Bounds from the relative motion of a pair: 12 bosons in a 2D trap at coupling 2

In the 2D continuum and in oscillator units, 12 bosons have H = Σ (pᵢ² + rᵢ²)/2 + Σ 2/rᵢⱼ, with 66 pairs. Bound the lowest energy E.

Final and intermediate bounds are rounded outwards (lower ones down, upper ones up), with their coefficients rounded in the safe direction. Gaps come from the printed bounds.

1. Hall and Post's identity. Σ pᵢ² = ((Σ pᵢ)² + Σ (pᵢ − pⱼ)²)/12, and the same holds for positions. So H is the centre of mass, at 1, plus 1/6 of a sum over pairs of h = −∇² + r²/4 + 12/r.

2. The pair. If φu > 0 and Q = r(h − ε)(φu)/φ ≥ 0, then h ≥ ε at that angular momentum, by Barta's inequality. The polynomial u is the series solution of Q = 0, cut off and rounded down.
ε = 6.5, φ = exp(−0.075r²): Q = −ru″ − (1 − 0.3r²)u′ + (12 − 6.2r + 0.2275r³)u.
Then u = 1 + 12r gives Q ≥ 137r − 70.8r² + 0.227r³ + 2.73r⁴ ≥ r(r − 2.913)²(16.131 + 2.73r), term by term.
ε = 6.7, φ = exp(−0.13r²): Q = −ru″ − (1 − 0.52r²)u′ + (12 − 6.18r + 0.1824r³)u.
Then u = 1 + 12r + 34r² gives Q ≥ 1.82r + 340r² − 175r³ + 2.18r⁴ + 6.20r⁵ ≥ r²(r − 2.953)²(38.797 + 6.20r), term by term.
ε = 6.91, φ = exp(−0.185r²): Q = −ru″ − (1 − 0.74r²)u′ + (12 − 6.17r + 0.1131r³)u.
Then u = 1 + 12r + 34.4r² + 38.6r³ gives Q ≥ 0.23r + 0.24r² + 301.9r³ − 151.2r⁴ + 3.890r⁵ + 4.365r⁶ ≥ r³(r − 3.114)²(31.075 + 4.365r), term by term.
ε = 7.02, φ = exp(−0.215r²): Q = −ru″ − (1 − 0.86r²)u′ + (12 − 6.16r + 0.0651r³)u.
Then u = 1 + 12r + 34.4r² + 38.8r³ + 19.5r⁴ gives Q ≥ 0.24r + 0.9291r³ + 95.87r⁴ − 50.81r⁵ + 2.525r⁶ + 1.269r⁷ ≥ r⁴(r − 3.050)²(10.265 + 1.269r), term by term.
The first polynomial gives E ≥ 1 + 11·6.5 = 72.5, and the last E ≥ 1 + 11·7.02 = 78.22.

3. A tangent instead. 1/r is convex in r², so 1/r ≥ 3/(2d) − r²/(2d³) for any d > 0, which leaves a solvable oscillator. The sum of rᵢⱼ² is the particle number times the sum of squared distances from the centre of mass, so only the relative modes soften, to a frequency Ω. Here Ω² = 1 − 24/d³ and the constant is 198/d. Filling shells, the relative modes give at least 11Ω. At and near the optimized d:
d = 2.94: Ω = √(1 − 24/2.94³) ≥ 0.2357 and E ≥ 1 + 11·0.2357 + 198/2.94 ≥ 70.93
d = 3.7: Ω = √(1 − 24/3.7³) ≥ 0.7253 and E ≥ 1 + 11·0.7253 + 198/3.7 ≥ 62.49

4. A trial state. With all 12 in exp(−r²/2), the relative motion has the oscillator energy 11, half of it kinetic, and Σ⟨1/rᵢⱼ⟩ = 66·√(π/2) ≤ 82.719.

5. The upper bound. Stretching only the relative coordinates by t gives ⟨H⟩ ≤ 1 + 11/(2t²) + 11t²/2 + 165.44/t. At t = 2.5, E ≤ 102.44.

Result: 78.22 ≤ E ≤ 102.44. Relative to the trial energy's rise above the free level, 102.44 − 12 = 90.44, the gaps are 33.1% (first polynomial), 26.8% (last polynomial) and 34.8% (tangent). The pair's numerical solution, which guided each ε, would raise 78.22 to 79.09 (uncertified).

Second case. 12 bosons have H = Σ (pᵢ² + rᵢ²)/2 + Σ 5/(2rᵢⱼ), with 66 pairs.

1. Hall and Post's identity. Σ pᵢ² = ((Σ pᵢ)² + Σ (pᵢ − pⱼ)²)/12, and the same holds for positions. So H is the centre of mass, at 1, plus 1/6 of a sum over pairs of h = −∇² + r²/4 + 15/r.

2. The pair.
ε = 7.5, φ = exp(−0.075r²): Q = −ru″ − (1 − 0.3r²)u′ + (15 − 7.2r + 0.2275r³)u.
Then u = 1 + 15r gives Q ≥ 217.8r − 103.5r² + 0.2275r³ + 3.412r⁴ ≥ r(r − 3.16)²(21.79 + 3.412r), term by term.
ε = 7.7, φ = exp(−0.13r²): Q = −ru″ − (1 − 0.52r²)u′ + (15 − 7.18r + 0.1824r³)u.
Then u = 1 + 15r + 54.4r² gives Q ≥ 0.22r + 716.1r² − 333.9r³ + 2.736r⁴ + 9.922r⁵ ≥ r²(r − 3.259)²(67.407 + 9.922r), term by term.
ε = 7.97, φ = exp(−0.2r²): Q = −ru″ − (1 − 0.8r²)u′ + (15 − 7.17r + 0.09r³)u.
Then u = 1 + 15r + 54.4r² + 80.0r³ + 56.0r⁴ gives Q ≥ 0.23r + 0.45r² + 1.082r³ + 459.7r⁴ − 217.5r⁵ + 7.2r⁶ + 5.04r⁷ ≥ r⁴(r − 3.35)²(40.96 + 5.04r), term by term.
ε = 8.078, φ = exp(−0.24r²): Q = −ru″ − (1 − 0.96r²)u′ + (15 − 7.118r + 0.0196r³)u.
Then u = 1 + 15r + 54.4r² + 80.4r³ + 57.7r⁴ + 21.0r⁵ + 3.52r⁶ gives Q ≥ 0.282r + 0.03r² + 0.0484r³ + 0.0588r⁴ + 0.2056r⁵ + 5.697r⁶ − 3.650r⁷ + 0.4116r⁸ + 0.06899r⁹ ≥ r⁶(r − 2.66)²(0.7786 + 0.06899r), term by term.
The first polynomial gives E ≥ 1 + 11·7.5 = 83.5, and the last E ≥ 1 + 11·8.078 ≥ 89.85.

3. A tangent instead. Here Ω² = 1 − 30/d³ and the constant is 247.5/d. Filling shells, the relative modes give at least 11Ω. At and near the optimized d:
d = 3.15: Ω = √(1 − 30/3.15³) ≥ 0.2004 and E ≥ 1 + 11·0.2004 + 247.5/3.15 ≥ 81.77
d = 3.9: Ω = √(1 − 30/3.9³) ≥ 0.7030 and E ≥ 1 + 11·0.7030 + 247.5/3.9 ≥ 72.19

4. A trial state. As in the last case.

5. The upper bound. Stretching only the relative coordinates by t gives ⟨H⟩ ≤ 1 + 11/(2t²) + 11t²/2 + 206.80/t. At t = 2.7, E ≤ 118.45.

Result: 89.85 ≤ E ≤ 118.45. Relative to the trial energy's rise above the free level, 118.45 − 12 = 106.45, the gaps are 32.8% (first polynomial), 26.9% (last polynomial) and 34.5% (tangent). The pair's numerical solution would raise 89.85 to 90.11 (uncertified).

Third case. 12 bosons have H = Σ (pᵢ² + rᵢ²)/2 + Σ 4/rᵢⱼ, with 66 pairs.

1. Hall and Post's identity. Σ pᵢ² = ((Σ pᵢ)² + Σ (pᵢ − pⱼ)²)/12, and the same holds for positions. So H is the centre of mass, at 1, plus 1/6 of a sum over pairs of h = −∇² + r²/4 + 24/r.

2. The pair.
ε = 10.0, φ = exp(−0.05r²): Q = −ru″ − (1 − 0.2r²)u′ + (24 − 9.8r + 0.24r³)u.
Then u = 1 + 24r gives Q ≥ 566r − 231r² + 0.24r³ + 5.76r⁴ ≥ r(r − 3.65)²(42.28 + 5.76r), term by term.
ε = 10.3, φ = exp(−0.11r²): Q = −ru″ − (1 − 0.44r²)u′ + (24 − 9.86r + 0.2016r³)u.
Then u = 1 + 24r + 140r² + 340r³ gives Q ≥ 6.14r + 73.9r² + 6900r³ − 2900r⁴ + 28.2r⁵ + 68.5r⁶ ≥ r³(r − 3.622)²(524.41 + 68.5r), term by term.
ε = 10.66, φ = exp(−0.205r²): Q = −ru″ − (1 − 0.82r²)u′ + (24 − 9.84r + 0.0819r³)u.
Then u = 1 + 24r + 141r² + 351r³ + 454r⁴ + 332r⁵ + 138r⁶ gives Q ≥ 2.16r + 8.52r² + 3.881r³ + 7.585r⁴ + 33.30r⁵ + 1435r⁶ − 641.8r⁷ + 27.19r⁸ + 11.30r⁹ ≥ r⁶(r − 3.623)²(109.06 + 11.30r), term by term.
The first polynomial gives E ≥ 1 + 11·10.0 = 111, and the last E ≥ 1 + 11·10.66 = 118.26.

3. A tangent instead. Here Ω² = 1 − 48/d³ and the constant is 396/d. Filling shells, the relative modes give at least 11Ω. At and near the optimized d:
d = 3.66: Ω = √(1 − 48/3.66³) ≥ 0.1447 and E ≥ 1 + 11·0.1447 + 396/3.66 ≥ 110.78
d = 4.6: Ω = √(1 − 48/4.6³) ≥ 0.7119 and E ≥ 1 + 11·0.7119 + 396/4.6 ≥ 94.91

4. A trial state. As in the last case.

5. The upper bound. Stretching only the relative coordinates by t gives ⟨H⟩ ≤ 1 + 11/(2t²) + 11t²/2 + 330.88/t. At t = 3.1, E ≤ 161.17.

Result: 118.26 ≤ E ≤ 161.17. Relative to the trial energy's rise above the free level, 161.17 − 12 = 149.17, the gaps are 33.6% (first polynomial), 28.8% (last polynomial) and 33.8% (tangent). The pair's numerical solution would raise 118.26 to 119.44 (uncertified).